The transverse-field Ising model on a 9-site fragment of the body-centred cubic lattice, at Γ = 1.5

With Pauli matrices on 9 sites, H = C − Γ Σ Xᵢ and C = Σ J ZᵢZⱼ over 12 bonds:
J = 1 on 1–2, 1–3, 2–4, 2–5, 3–4, 3–5, 5–7, 5–8, 6–7, 6–8, 7–9, 8–9
Bound the lowest energy E₀.

Bounds are rounded outwards (lower ones down, upper ones up), and the values g(b) are rounded down before they are summed. Errors come from the printed bounds.

C is least, −12, in 2 configurations, such as {2,3,7,8} down. So −12 − 9×1.5 = −25.5 ≤ E₀ ≤ −13.5, the energy with every X = 1. Give each site half of its bonds' energy, of size at most ½Σ|J|. Xᵢ anticommutes with that, so E₀ ≥ −4×√(1.5² + 1²) − 4×√(1.5² + 1.5²) − √(1.5² + 2²) ≥ −18.197.

No off-diagonal element is positive, so E₀ ≥ min Hψ/ψ over configurations, for any ψ > 0 (Barta). Take ψ = r^(C/2) with r = 0.745. If flipping site i raises C by 2bᵢ, then Hψ/ψ = Σ g(bᵢ) with g(b) = −b/2 − 1.5×0.745ᵇ, which is at least −2.463 at b = 4, −2.121 at 3, −1.833 at 2, −1.618 at 1, −1.5 at 0, −1.514 at −1, −1.703 at −2, −2.128 at −3, −2.87 at −4. The worst configuration at each value of C:
C | configurations | down spins of the worst | Hψ/ψ
−12 | 2 | {2,3,7,8} | g(4) + 4g(3) + 4g(2) ≥ −18.279
−8 | 12 | {1,4,5,6} | g(4) + 2g(3) + 3g(2) + 2g(1) + g(−2) ≥ −17.143
−6 | 32 | {2,3,7} | 3g(3) + 3g(2) + 2g(0) + g(−3) ≥ −16.99
−4 | 30 | {1,4,5} | g(4) + 2g(3) + 2g(2) + 2g(−1) + 2g(−2) ≥ −16.805
−2 | 96 | {1,2,4,5,6} | g(3) + 2g(2) + 2g(1) + 2g(0) + g(−2) + g(−3) ≥ −15.854
0 | 168 | {2,3} | 2g(3) + 2g(2) + g(0) + 2g(−2) + 2g(−3) ≥ −17.07
2 | 96 | {1,2,4,5} | g(3) + g(2) + 2g(0) + 2g(−1) + 2g(−2) + g(−3) ≥ −15.516
4 | 30 | {1,4} | 2g(2) + 2g(1) + 2g(−2) + 2g(−3) + g(−4) ≥ −17.434
6 | 32 | {2} | g(3) + 2g(0) + 3g(−2) + 3g(−3) ≥ −16.614
8 | 12 | {1} | g(2) + 2g(−1) + 3g(−2) + 2g(−3) + g(−4) ≥ −17.096
12 | 2 | {} | 4g(−2) + 4g(−3) + g(−4) ≥ −18.194
So Barta's bound is E₀ ≥ −18.279.

The eigenvector certifies −16.29692 ≤ E₀ ≤ −16.29691. It has mean X ≈ 0.69, and weight ≈ 0.31 on the 2 minima of C. Optimized Barta and Rayleigh bounds, with sizes counted after symmetry, and errors from that upper end relative to the 2.79691 that it gains below −13.5:
  log ψ ∝ C (1 parameter): −18.261 (70%) and −16.049 (8.9%)
  a weight per bond (2 parameters): −18.116 (65%) and −16.059 (8.5%)
  + ZᵢZⱼ at distance 2 (6 parameters): −16.776 (17%) and −16.242 (2.0%)
  + all ZᵢZⱼ (8 parameters): −16.673 (13%) and −16.271 (0.93%)
  + any function of each bᵢ (11 parameters): −16.476 (6.4%) and −16.285 (0.43%)
Minimizing ⟨H⟩ subject only to ⟨O†O⟩ ≥ 0 needs no enumeration. It gives −16.655 (13%; 27 moments) with O spanned by 1 and single Paulis, −16.655 (13%; 40 moments) with bond ZZ too and −16.338 (1.5%; 138 moments, 0.2 s) with all bond strings.

The two simple lower bounds at other fields, each retuned:
Γ | anticommutation ≥ | r | Barta ≥ | E₀ ≤
0.25 | −12.23 | 0.44 | −12.29 | −12.11
1 | −15.11 | 0.67 | −15.21 | −13.82
3 | −29.68 | 0.8516 | −29.70 | −28.09
10 | −90.85 | 0.9514 | −90.85 | −90.30